How much do the electrons of Es¹⁵⁺ repel?

The einsteinium ion Es¹⁵⁺ has 84 electrons and a fixed nucleus, with H = Σᵢ(−½∇ᵢ² − 99/rᵢ) + W (continuum, nonrelativistic, atomic units), where W sums 1/rᵢⱼ over 3486 pairs. Bound ⟨W⟩ and ⟨Σ1/rᵢ⟩ in an exact ground state, of energy E.

Bounds are rounded outwards (lower ones down, upper ones up). The gap and percentages come from the printed numbers.

The Hartree–Fock determinant [Xe] 4f¹⁴ 5d¹⁰ 5f⁶ ⁷F gives E ≤ −30480. So for any number t, a lower bound L on H + tW gives, in the ground state, t⟨W⟩ ≥ L − E ≥ L + 30480. Smearing the 84 electrons to Gaussians of width s lowers their repulsion, and their difference from a screening charge (charges q shaped like exp(−r²/a²)) has a positive Coulomb energy. Dropping that square gives Onsager's inequality W ≥ Σᵢu(rᵢ) − D, with u(r) = maxₛ[Σq erf(r/√(a² + s²))/r − 1/(√(2π)s)] and D = ΣΣqq′/√(π(a² + a′²)). That leaves independent electrons, whose lowest levels we add up. At t = 0, (q, a) = (3.3, 0.02), (13.3, 0.071), (33.6, 0.21), (33.3, 0.57) gives D ≤ 10837.00 (the unrounded sum of self-energies near 217, 994, 2145, 776 and cross terms near 671, 593, 217, 2275, 870, 2078). At a few radii, with one term for each Gaussian and the smeared electron's self-energy last, adding the terms as rounded:

r | best s | u(r) | screened charge 99 − ru
0.01 | 0.011 | 153 + 208 + 180 + 66 − 36 = 571 | 93.3
0.03 | 0.016 | 99 + 195 + 179 + 66 − 25 = 514 | 83.6
0.1 | 0.035 | 33.0 + 123.2 + 165.8 + 65.1 − 11.4 = 375.7 | 61.4
0.3 | 0.082 | 11.0 + 44.3 + 105.3 + 59.8 − 4.9 = 215.5 | 34.4
1 | 0.31 | 3.30 + 13.30 + 33.59 + 32.32 − 1.29 = 81.22 | 17.8

Lower bounds on the filled levels of −½∇² − 99/r + u are 1s² −4344.99, 2s² −780.37, 2p⁶ −759.42, 3s² −211.94, 3p⁶ −201.06, 3d¹⁰ −180.16, 4s² −64.52, 4p⁶ −59.24, 4d¹⁰ −49.19, 4f¹⁴ −35.13, 5s² −22.65, 5p⁶ −20.42, 5d¹⁰ −16.36, 5f⁶ −11.27, so E ≥ −20106.32 − 10837.00 ≥ −30944. That gap, 464 or 1.5% of the upper bound's size, gets divided by t, so t can't be small, while a large t distorts the atom.

The ground state's kinetic energy is |E| (virial theorem), so rescaling it gives the sharper 2|E| − t⟨W⟩ ≤ 2√(|E||L|). As |E| − √(|E||L|) grows with |E| here, 30480 may stand for |E|. The table shows both versions.

t | L | ⟨W⟩, plain | ⟨W⟩, rescaled
−1 | −43909 | ≤ 13429 | ≤ 12207
−0.95 | −43141 | ≤ 13328 | ≤ 12173
−0.7 | −39481 | ≤ 12859 | ≤ 12028
−0.5 | −36777 | ≤ 12594 | ≤ 12004
−0.3 | −34280 | ≤ 12667 | ≤ 12295
−0.2 | −33112 | ≤ 13160 | ≤ 12888
−0.1 | −31999 | ≤ 15190 | ≤ 15006
0.07 | −30243 | ≥ 3385 | ≥ 3392
0.15 | −29486 | ≥ 6626 | ≥ 6681
0.2 | −29034 | ≥ 7230 | ≥ 7317
0.3 | −28189 | ≥ 7636 | ≥ 7785
0.5 | −26752 | ≥ 7456 | ≥ 7699
0.7 | −25650 | ≥ 6900 | ≥ 7197

At t = −0.5, with u and D multiplied by 0.5, (q, a) = (2.6, 0.017), (10.4, 0.058), (30.7, 0.15), (40.2, 0.36) gives 0.5D ≤ 6866.71 (the unrounded sum of self-energies near 79.3, 372, 1253, 895 and cross terms near 252, 298, 164, 1120, 647, 1785) and, per electron, the lower bounds 1s² −4583.61, 2s² −968.52, 2p⁶ −956.91, 3s² −351.15, 3p⁶ −344.44, 3d¹⁰ −331.59, 4s² −165.36, 4p⁶ −161.62, 4d¹⁰ −154.49, 4f¹⁴ −144.53, 5s² −93.71, 5p⁶ −91.66, 5d¹⁰ −87.80, 5f⁶ −82.58, so H + tW ≥ −29910.18 − 6866.71 ≥ −36777. Hence ⟨W⟩ ≤ 2(30480 − √(30480 × 36777))/(−0.5) ≤ 12004.

At t = 0.3, with u and D multiplied by 1.3, (q, a) = (4.2, 0.023), (16.6, 0.088), (36.4, 0.29), (20.1, 0.98) gives 1.3D ≤ 11098.97 (the unrounded sum of self-energies near 398, 1624, 2370, 214 and cross terms near 1124, 771, 126, 2925, 497, 1050) and, per electron, the lower bounds 1s² −4248.53, 2s² −710.29, 2p⁶ −684.55, 3s² −165.82, 3p⁶ −153.17, 3d¹⁰ −129.01, 4s² −34.38, 4p⁶ −28.89, 4d¹⁰ −18.67, 4f¹⁴ −4.97, 5s² −4.49, 5p⁶ −2.72, 16 at the edge of the continuum −0.01, so H + tW ≥ −17089.54 − 11098.97 ≥ −28189. Hence ⟨W⟩ ≥ 2(30480 − √(30480 × 28189))/0.3 ≥ 7785.

So 7785 ≤ ⟨W⟩ ≤ 12004, around the determinant's 10523. The width is 40% of that value and 9.1 times the energy gap, and rescaling removed 15% of the plain interval. The virial theorem also gives 99⟨Σ1/rᵢ⟩ = ⟨W⟩ + 2|E|, so ⟨Σ1/rᵢ⟩ is between (7785 + 60960)/99 ≥ 694 and (12004 + 61888)/99 ≤ 747. The determinant has 2 × 98.4 + 2 × 23.4 + 6 × 23.5 + 2 × 9.3 + 6 × 9.3 + 10 × 9.2 + 2 × 4.3 + 6 × 4.2 + 10 × 4.1 + 14 × 3.9 + 2 × 2.0 + 6 × 2.0 + 10 × 1.8 + 6 × 1.5 ≈ 723, subshell by subshell. The ratio of repulsion to nuclear attraction, ⟨W⟩/(⟨W⟩ + 2|E|), lies between 0.111 and 0.165.